Cutting the dication of tetraphenylethylene into fragments: lower bounds in the Hubbard model

The neutral parent is C₂₆H₂₀, with the SMILES c1ccc(C(=C(c2ccccc2)c2ccccc2)c2ccccc2)cc1. Its 26 carbons, numbered in that order, have one π orbital each, and the 29 bonds are 1–2–…–12, 13–14–15–16–17–18, 19–20–21–22–23–24, 25–26, 1–26, 4–25, 5–19, 6–13, 7–12, 13–18 and 19–24. The Hamiltonian is H = −t Σ hᵢⱼ + U Σ nᵢ↑nᵢ↓, where hᵢⱼ = Σσ (c†ᵢσ cⱼσ + h.c.) hops along a bond. Here t = 1 and U = 12, so energies are in units of t.

We bound E₀, the lowest energy of this finite lattice model with 24 π electrons, using interacting pieces of at most six atoms.

Bounds are rounded outwards (lower ones down, upper ones up). Gaps and percentages come from the printed numbers.

From above, the best determinant found, with Sᶻ = 1, gives −7.163 and a matrix-product state of bond dimension 300 gives E₀ ≤ −10.243, with a hopping energy of −15.6. For a lower bound, put xᵢ = nᵢ − 1 and qᵢ = xᵢ²/2. Since Σxᵢ = −2, the on-site terms equal 12Σqᵢ − 12, and any multiple μ(Σxᵢ + 2) can be subtracted. If H is cut into pieces, E₀ is at least the sum of their lowest eigenvalues, each taken over all electron numbers N and spins S (Anderson's bound).

Start with the stars (an atom and its neighbours). Each term is shared equally among those of the 26 pieces that contain it. Here μ = −4.2, which leaves a constant of −3.6. Like pieces share a row.

piece | how many | N, S | energy ≥
−0.5(h₁₂ + h₂₃) + 4(q₁ + q₂ + q₃) + 1.4(x₁ + x₂ + x₃) | 12 | 3, 1/2 | −0.354
−0.5(h₂₃ + h₃₄) + 4(q₂ + q₃) + 3q₄ + 1.4(x₂ + x₃) + 1.05x₄ | 8 | 3, 1/2 | −0.380
−0.5(h₃₄ + h₄₅ + h₄,₂₅) + 4(q₃ + q₂₅) + 3(q₄ + q₅) + 1.4(x₃ + x₂₅) + 1.05(x₄ + x₅) | 4 | 3, 1/2 | −0.586
−0.5(h₄₅ + h₅₆ + h₅,₁₉) + 3(q₄ + q₅ + q₆ + q₁₉) + 1.05(x₄ + x₅ + x₆ + x₁₉) | 2 | 3, 1/2 | −0.649

So E₀ ≥ −3.6 − 12×0.354 − 8×0.380 − 4×0.586 − 2×0.649 = −14.530. The pieces' ground states disagree: ⟨h₃₄⟩ is 0.74 in {3, 4, 5, 25} but 0.80 in {2, 3, 4} (the symmetry-averaged trial state has 0.51), and ⟨q₄⟩ is 0.028 in {2, 3, 4} but 0.216 in {3, 4, 5, 25} (the trial state has 0.093). Moving a little of a term to the piece where it contributes the higher energy raises the sum.

The next table tunes the shares, then adds a free-electron piece that spans the whole graph (its minimum is −Σ|one-electron levels|), and then lets overlapping pieces trade terms Sᵢ·Sⱼ, xᵢxⱼ and longer hops that cancel in the sum. Each entry has its own tuned μ. A linking piece is a bond that those rings miss, with its neighbours if that makes at most six.

pieces | how many | atoms in each | equal | tuned | free piece | trades | gap/hopping energy | seconds
bonds | 29 | 2 | −21.14 | −21.09 | −20.65 | −20.65 | 67% | 1.5
stars | 26 | 3–4 | −14.47 | −13.08 | −13.08 | −13.05 | 18% | 3.2
connected triples | 38 | 3 | −15.28 | −14.39 | −14.39 | −14.34 | 26% | 3.2
hexagons with linking pieces | 9 | 6 | −12.27 | −11.05 | −11.05 | −10.98 | 4.7% | 23
connected sets of four | 58 | 4 | −14.71 | −12.54 | −12.54 | −12.42 | 14% | 9.8
bonds with all their neighbours | 29 | 4–6 | −13.90 | −12.22 | −12.22 | −12.03 | 11% | 27

For the hexagons with linking pieces, the three steps remove 60%, 0% and 3% of the equal shares' gap.

Here is a whole certificate on the hexagons with linking pieces, with the shares from the column “tuned” rounded. Here μ = −4.3, which leaves a constant of −3.4. Copies are images under the symmetries of H. A piece's slack is its mean in the symmetry-averaged trial state less its bound.

piece | copies | N, S | energy ≥ | slack
−(h₁₂ + h₁,₂₆ + h₂₃ + h₂₅,₂₆) − 0.8(h₃₄ + h₄,₂₅) + 12(q₁ + q₂ + q₂₆) + 11(q₃ + q₂₅) + 6.2q₄ + 4.3(x₁ + x₂ + x₂₆) + 3.95(x₃ + x₂₅) + 2.4x₄ | 4 | 6, 0 | −1.382 | 0.060
−0.2(h₃₄ + h₄,₂₅) − 0.5h₄₅ − 0.15h₅₆ − 0.3h₅,₁₉ + q₃ + q₂₅ + 3.7q₄ + 4.15q₅ + 0.4q₆ + 1.25q₁₉ + 0.35(x₃ + x₂₅) + 1.25x₄ + 1.5x₅ + 0.1x₆ + 0.4x₁₉ | 4 | 5, 1/2 | −0.432 | 0.121
−0.2(h₄₅ + h₅,₁₉ + h₆₇ + h₆,₁₃) − 0.4h₅₆ + 0.85(q₄ + q₇ + q₁₃ + q₁₉) + 2.9(q₅ + q₆) + 0.25(x₄ + x₇ + x₁₃ + x₁₉) + 1.1(x₅ + x₆) | 1 | 5, 3/2 | −0.451 | 0.140

So E₀ ≥ −3.4 − 4×1.382 − 4×0.432 − 0.451 = −11.107. The slacks of all copies add up to 0.864, which is this certificate's gap, and 56% of that lies in the piece on {3, 4, 5, 6, 19, 25} and its images. The best entry in the table of all the cuts gives −10.98 ≤ E₀ ≤ −10.243.